The magnetization curve of the spin-(3/2, ½, ½) Heisenberg distorted diamond chain

Each cell n ∈ ℤ has spins aₙ, bₙ and cₙ of lengths 3/2, ½ and ½ (ħ = 1), and

H = H₀ − h Sᶻ_total, with H₀ = Σₙ [aₙ·bₙ + cₙ·aₙ₊₁ + 1.5 bₙ·cₙ + 2 (aₙ·cₙ + bₙ·aₙ₊₁)].

Bound M, the ground state's Sᶻ per cell, for h ≥ 0.

Bounds on energies, M and h are rounded outwards (lower ones down, upper ones up). Widths come from the printed bounds.

Let e(h) be the ground-state energy per cell. At h = 2.4, the translates of

K = 0.5 a₁·b₁ + 0.5 a₂·b₂ + c₁·a₂ + 1.5 b₁·c₁ + 0.5 a₁·c₁ + 1.5 a₂·c₂ + 2 b₁·a₂ − 0.25 aᶻ₁ − 2.15 aᶻ₂ − 1.75 bᶻ₁ − 0.65 bᶻ₂ − 0.75 cᶻ₁ − 1.65 cᶻ₂

add up to H. The lowest sectors of K begin at −6.640 for total Sᶻ = 0 (52 states), −7.027 for 1 (46), −7.122 for 2 (32) and −6.449 for 3 (17). So e(2.4) ≥ −7.122.

Below, L ≤ e comes in the same way from clusters of up to nine spins, with optimized weights. These are separate certificates, which are not printed, and L(2.4) = −6.912 improves on the bound from K. A matrix-product state with ⟨H₀⟩ ≤ ε and magnetization m (both rounded safely) gives e ≤ U = ε − hm, rounded up. Reversing all spins shows that M ≥ 0 for h > 0. A ground state at h is a trial state at h′, so (h′ − h)M ≤ U(h) − L(h′), and the best h′ on each side gives the last column. A cluster certificate proves M = 2.5 for h > 7.501.

h | ε | m | U | L | proved M
0 | −5.6636 | 0.5 | −5.6636 | −5.731 | within ±0.53
0.6 | −5.6636 | 0.5 | −5.9636 | −5.999 | 0.38 to 0.53
1.2 | −5.6636 | 0.5 | −6.2636 | −6.298 | 0.443 to 0.541
1.8 | −5.6636 | 0.5 | −6.5636 | −6.601 | 0.47 to 0.59
2.4 | −5.6636 | 0.5 | −6.8636 | −6.912 | 0.48 to 0.69
3 | −5.1452 | 0.6823 | −7.1921 | −7.272 | 0.49 to 0.95
3.6 | −4.3927 | 0.911 | −7.6723 | −7.757 | 0.66 to 1.16
4.2 | −3.579 | 1.1198 | −8.2821 | −8.366 | 0.87 to 1.35
4.8 | −2.626 | 1.3314 | −9.0167 | −9.088 | 1.08 to 1.56
5.4 | −1.783 | 1.5 | −9.883 | −9.948 | 1.32 to 1.71
6 | −0.5036 | 1.7233 | −10.8434 | −10.904 | 1.49 to 1.92
6.6 | 0.9003 | 1.9462 | −11.9446 | −11.993 | 1.73 to 2.14
7.2 | 2.6562 | 2.2 | −13.1838 | −13.22501 | 1.98 to 2.41
7.8 | 4.875 | 2.5 | −14.625 | −14.625 | 2.5

The trial energy −5.6636 − 0.5h exceeds L(0) by at most 0.0674 and L(2.4) by at most 0.0484, so 0.5 − 0.0674/h ≤ M ≤ 0.5 + 0.0484/(2.4 − h) in between. For 0.6 ≤ h ≤ 1.8, this keeps M within 0.38 to 0.59, where 1/2 is 1/5 of saturation. The trial state at h = 0 has, averaged over n, ⟨aᶻₙ⟩ = 1.077, ⟨bᶻₙ⟩ = −0.289, ⟨cᶻₙ⟩ = −0.289, ⟨aₙ·bₙ⟩ = −0.665, ⟨cₙ·aₙ₊₁⟩ = −0.665, ⟨bₙ·cₙ⟩ = 0.198, ⟨aₙ·cₙ⟩ = −1.158 and ⟨bₙ·aₙ₊₁⟩ = −1.158.

At h = 1.2, the rows 0 and 2.4 give (−5.731 + 6.2636)/1.2 ≤ M ≤ (−6.2636 + 6.912)/1.2. That interval depends on the cluster (a run of sites in the order a₁, b₁, c₁, a₂, …) as follows. The row a₁…c₂ beats the −7.122 of K on the same cluster, because K has simple weights in place of the optimal ones.

best of up to three clusters of each length, by the sum of both L | L(0) | L(2.4) | M(1.2) | width, as a part of saturation | time
a₁…a₂ | −5.855 | −7.615 | 0.34 to 1.13 | 32% | 0.06 s
a₁…b₂ | −5.855 | −7.561 | 0.34 to 1.09 | 30% | 0.1 s
a₁…c₂ | −5.814 | −7.028 | 0.37 to 0.64 | 11% | 0.4 s
a₁…a₃ | −5.749 | −6.958 | 0.42 to 0.58 | 6.4% | 0.6 s
a₁…b₃ | −5.749 | −6.958 | 0.42 to 0.58 | 6.4% | 3 s
first table (up to 9 spins) | −5.731 | −6.912 | 0.443 to 0.541 | 3.9% | 4 s

The rounded table can't prove an exactly flat plateau, but it limits how wide one can be. A state of magnetization M has ⟨H₀⟩ ≥ L + hM for every row of the first table. To be a ground state it must lie at or below every trial energy, which is possible only between the fields listed here for chosen values of M.

M | ⟨H₀⟩ ≥ | lowest h | highest h
1/2 | −5.698 | 0 | (−5.1452 + 5.698)/(0.6823 − 0.5) ≤ 3.04
3/2 | −1.848 | (−1.848 + 2.626)/(1.5 − 1.3314) ≥ 4.61 | (−0.5036 + 1.848)/(1.7233 − 1.5) ≤ 6.03